7 repelling beads joined by 11 springs

Classical beads a to g move in a plane. Each of the springs ab, ac, af, bc, cd, ce, cf, cg, de, ef, eg has the energy r²/2, and each of the 21 pairs of beads adds −ln r, r being their distance. Springs can cross. Enclose the lowest energy E₀.

Bounds are rounded outwards (lower ones down, upper ones up), the best c down, and energies in other dimensions up. Unless stated otherwise, gaps come from the printed bounds, and shares of the gap are rounded so that they add up.

For any w > 0, −ln r ≥ m(w) − wr²/2 with m = (1 + ln w)/2, and equality at w = 1/r². Giving each pair a weight w leaves Σ m(w) plus a quadratic form in the positions, with the matrix Ω = L − L(w), where L is the springs' graph Laplacian and L(w) that of the weights. So Ω ⪰ 0 proves E₀ ≥ Σ m(w).

Equal weights. The degrees are 3, 2, 6, 2, 4, 3, 2, and det(λ − L) = λ(λ − 2)(λ − 4)(λ − 7)(λ³ − 9λ² + 23λ − 17). Its lowest nonzero root, 1.3249, must cover the eigenvalue 7w of L(w), so w = 0.1892 (rounded down) and E₀ ≥ −6.99.

Paths. There are 11, 10 pairs at graph distances D = 1, 2. Try w = c/D². By Cauchy–Schwarz a pair's r² is at most D times the sum of r² along a shortest path, so it loads each spring there by c/D, shared equally among such paths. The loads, divided by c, are
bc: 1 + (7/2)/2 = 2.75
cd cg: 1 + 3/2 = 2.5
ac: 1 + (5/2)/2 = 2.25
ce cf ef: 1 + (3/2)/2 = 1.75
af de eg: 1 + 1/2 = 1.5
ab: 1 + (1/2)/2 = 1.25
Loads up to 1 keep Ω ⪰ 0, so c ≈ 0.3636. The unrounded c gives m ≈ −0.0058, −0.6989 and E₀ ≥ −7.06. Testing Ω directly allows c = 0.4828, for −4.08.

Free weights. E is convex in the Gram matrix of the beads, so its minimum in 6 dimensions is easy to find, and its unrounded distances give the best w, here rounded down.
pairs | D | r | w | m | r in 2D
ab | 1 | 1.086 | 0.847 | 0.4170 | 1.06
ac | 1 | 1.427 | 0.49 | 0.1433 | 1.45
af | 1 | 1.268 | 0.621 | 0.2618 | 1.21
bc | 1 | 1.781 | 0.315 | −0.0776 | 1.82
cd cg | 1 | 1.653 | 0.365 | −0.0039 | 1.54–1.92
ce | 1 | 1.132 | 0.78 | 0.3758 | 1.02
cf | 1 | 1.140 | 0.769 | 0.3687 | 1.05
de eg | 1 | 1.193 | 0.702 | 0.3231 | 0.97–1.25
ef | 1 | 1.453 | 0.473 | 0.1257 | 1.51
ad ag | 2 | 2.913 | 0.117 | −0.5728 | 2.93–3.12
ae | 2 | 2.387 | 0.175 | −0.3715 | 2.39
bd bg | 2 | 3.190 | 0.0982 | −0.6604 | 2.93–3.73
be | 2 | 2.910 | 0.118 | −0.5685 | 2.84
bf | 2 | 2.205 | 0.205 | −0.2924 | 2.11
df fg | 2 | 2.252 | 0.197 | −0.3123 | 2.01–2.49
dg | 2 | 1.965 | 0.259 | −0.1755 | 1.98
Ω has the diagonal 0.633, 0.319, 2.916, 0.262, 1.05, 0.538, 0.262, and exact elimination finds only the positive pivots 0.633, 0.282, 0.185, 0.01, 0.02, 0.002. So E₀ ≥ −2.25. Weights of 14 digits (<0.01 s) give −2.23, and with the best of 150 descents in 2D,
−2.23 ≤ E₀ ≤ −2.03.

Relative to the spring energy, which the virial theorem fixes at 10.5, the gap is 47% with equal weights, 48% with paths, 20% with the best c and 1.9% with free weights. The relaxed optimum spans 3 dimensions (numerically), with Σx² = 9.28, 1.93, 1.84 along its principal axes. The trial has Σx² = 10.2, 3.20. Of the gap, from unrounded values, 19.4% is the quadratic form Ω, and the tangents lose 80.6%, led by the rows of de (20.5%), bd (17.6%) and cd (15.5%). The best energies found in 1D (−0.13) and in 3D (−2.22) obey the same bound.